Lower bounds from smaller clusters, for charges (−1, −1, −2, +2, +1) of masses (10, 2, 1.5, 1, 1) in a plane

Five point charges move in a continuous plane, with H = Σ pᵢ²/2mᵢ + Σᵢ<ⱼ qᵢqⱼ/rᵢⱼ and ħ = 1. Particles 1 to 5 have charges −1, −1, −2, +2, +1 and masses 10, 2, 1.5, 1, 1. E is the bottom of the spectrum, at zero total momentum. Labels such as 14 name groups of particles. Bound E by splitting H.

Bounds are rounded outwards (lower ones down, upper ones up), with each ν in the sums over pairs rounded down. Gaps, and percentages of them, come from the printed numbers.

If H is split into pieces, E is at least the sum of their ground energies. An attraction −g/r with kinetic energy νk²/2, where the momentum k is conjugate to the separation, has the ground energy −2g²/ν. An isolated pair has ν = 1/mᵢ + 1/mⱼ:
attracting pairs | g | ν | energy alone
14 | 2 | 1.1 | −80/11
15 | 1 | 1.1 | −20/11
24 | 2 | 1.5 | −16/3
25 | 1 | 1.5 | −4/3
34 | 4 | 5/3 | −19.2
35 | 2 | 5/3 | −4.8

Drop the repulsions (12, 13, 23, 45) and divide each particle's kinetic energy equally among its attractions. Rounded down, the pairs get ν₁₄ = ν₁₅ = 0.3833; ν₂₄ = ν₂₅ = 7/12; ν₃₄ = ν₃₅ = 2/3, so E ≥ −2[4/0.3833 + 1/0.3833 + 4/(7/12) + 1/(7/12) + 16/(2/3) + 4/(2/3)] ≥ −103.233. Better, particle 1 gives 0.6 to 14 and 0.4 to 15; 2 gives 0.9 to 24 and 0.1 to 25; 3 gives all to 34; 4 gives 0.49 to 14, 0.09 to 24 and 0.42 to 34; 5 gives 0.23 to 15, 0.22 to 25 and 0.55 to 35. Then ν₁₄ = ν₃₅ = 0.55; ν₁₅ = ν₂₅ = 0.27; ν₂₄ = 0.54; ν₃₄ = 1.086, and E ≥ −2[2 × 4/0.55 + 2 × 1/0.27 + 4/0.54 + 16/1.086] ≥ −88.187.

At zero total momentum p₁ can be eliminated, and any combination Σcₙpₙ with cⱼ − cᵢ = 1 (and c₁ = 0) is conjugate to the separation of i and j. A semidefinite program picks
k₁₄ = 0.395p₂ + 0.529p₃ + p₄ + 0.3p₅, ν₁₄ = 0.679
k₁₅ = 0.238p₂ + 0.25p₃ + 0.174p₄ + p₅, ν₁₅ = 0.445
k₂₄ = −0.641p₂ + 0.088p₃ + 0.359p₄ − 0.065p₅, ν₂₄ = 0.881
k₂₅ = −0.449p₂ + 0.02p₃ − 0.04p₄ + 0.551p₅, ν₂₅ = 0.523
k₃₄ = 0.013p₂ − 0.553p₃ + 0.447p₄ − 0.124p₅, ν₃₄ = 1.394
k₃₅ = 0.014p₂ − 0.346p₃ − 0.116p₄ + 0.654p₅, ν₃₅ = 0.953
To three decimals, Σνk² is 0.599p₂² + 0.765p₃² + 1.098p₄² + 1.098p₅² + 0.199p₂·p₃ + 0.2p₂·p₄ + 0.2p₂·p₅ + 0.199p₃·p₄ + 0.199p₃·p₅ + 0.199p₄·p₅, and twice the kinetic energy is 0.6p₂² + 0.767p₃² + 1.1p₄² + 1.1p₅² + 0.2p₂·p₃ + 0.2p₂·p₄ + 0.2p₂·p₅ + 0.2p₃·p₄ + 0.2p₃·p₅ + 0.2p₄·p₅. Unrounded, the latter minus the former is positive semidefinite. So E ≥ −2[4/0.679 + 1/0.445 + 4/0.881 + 1/0.523 + 16/1.394 + 4/0.953] ≥ −60.532.

A triple can also keep part of a repulsion. Each takes a positive part of the kinetic form, which fixes its three ν (rounded here, with their shares of the isolated values; the rest of each is spent in triples that lack that pair). Its energy is at least inf (hφ)/φ for its Hamiltonian h and any φ > 0 (Barta). Here log φ is a polynomial of 255 terms in compactified distances, and Bernstein expansions verify the infimum. With optimized shares:
145: potential −0.14/r₁₄ − 0.23/r₁₅ + 0.22/r₄₅, with ν₁₄ = 0.05987 (5.4%), ν₁₅ = 0.14109 (13%), ν₄₅ = 0.03642 (1.8%). Its pair 15 alone would have −0.7499, and the triple is above −0.7627.
345: potential −1.16/r₃₄ − 1.96/r₃₅ + 1.78/r₄₅, with ν₃₄ = 0.4806 (29%), ν₃₅ = 1.1652 (70%), ν₄₅ = 0.3479 (17%). Its pair 35 alone would have −6.594, and the triple is above −6.6979.
124: potential −0.12/r₁₄ − 0.22/r₂₄ + 0.2/r₁₂, with ν₁₄ = 0.05489 (5.0%), ν₂₄ = 0.15042 (10%), ν₁₂ = 0.03062 (5.1%). Its pair 24 alone would have −0.6435, and the triple is above −0.6562.
134: potential −1.74/r₁₄ − 1.56/r₃₄ + 2/r₁₃, with ν₁₄ = 0.7714 (70%), ν₃₄ = 0.6467 (39%), ν₁₃ = 0.1423 (19%). Its pair 14 alone would have −7.850, and the triple is above −8.3805.
234: potential −1.78/r₂₄ − 1.28/r₃₄ + 1.96/r₂₃, with ν₂₄ = 0.9671 (64%), ν₃₄ = 0.5188 (31%), ν₂₃ = 0.2898 (25%). Its pair 24 alone would have −6.552, and the triple is above −6.6581.
125: potential −0.77/r₁₅ − 0.96/r₂₅ + 0.8/r₁₂, with ν₁₅ = 0.6015 (55%), ν₂₅ = 0.8851 (59%), ν₁₂ = 0.0679 (11%). Its pair 25 alone would have −2.082, and the triple is above −2.9660, by a smaller φ of 71 terms.
235: potential −0.04/r₂₅ − 0.04/r₃₅ + 0.04/r₂₃, with ν₂₅ = 0.03612 (2.4%), ν₃₅ = 0.02977 (1.8%), ν₂₃ = 0.00247 (0.21%). Its pair 35 alone would have −0.1075, and the triple is above −0.1274.
No attraction goes to 245 or 135. So E ≥ −0.7627 − 6.6979 − 0.6562 − 8.3805 − 6.6581 − 2.9660 − 0.1274 ≥ −26.249.

From above, 300 correlated Gaussians give E ≤ −21.705, in ball arithmetic. Relative to that energy:
pieces | E ≥ | gap | seconds
pairs, equal shares | −103.233 | 376% | –
pairs, tuned shares | −88.187 | 306% | –
pairs, mixed momenta | −60.532 | 179% | 0.04
triples | −26.249 | 21% | 430
Thus −26.249 ≤ E ≤ −21.705, from the row for triples. Triples close 88% of the gap that pairs leave.

The rest is uncertified. The triples' own trial energies add up to −25.644, so up to about 13% of their gap comes from bounding them, and the rest from the splitting. With the repulsions dropped, the best triples would give about −57.9. In the Gaussian state the repulsion is 1.26 (12), 5.58 (13), 2.76 (23) and 4.48 (45), or 36% of the pairs' gap of 38.827. Each triple's mean in that state exceeds its bound. The last column is the loss, relative to |E|, of the best splitting without that triple and its copies.
triple | mean | excess, over all copies | loss without it
145 | −0.4757 | 0.2870 | under 0.5%
345 | −5.6733 | 1.0246 | 18%
124 | −0.3522 | 0.3040 | under 0.5%
134 | −7.3504 | 1.0301 | 36%
234 | −5.8038 | 0.8543 | 22%
125 | −1.9765 | 0.9895 | 4.0%
235 | −0.0732 | 0.0542 | under 0.5%

The relaxations' optimal ⟨1/r⟩, beside the Gaussian state's:
pairs | coupling | pairs' optimum | triples' optimum | Gaussians
12 | +1 | dropped | 2.0 | 1.26
13 | +2 | dropped | 2.6 | 2.79
14 | −2 | 11.8 | 6.2 | 3.90
15 | −1 | 8.99 | 4.7 | 3.32
23 | +2 | dropped | 1.8 | 1.38
24 | −2 | 9.08 | 4.3 | 1.61
25 | −1 | 7.65 | 3.6 | 1.81
34 | −4 | 11.5 | 7.0 | 8.99
35 | −2 | 8.39 | 4.4 | 2.69
45 | +2 | dropped | 2.1 | 2.24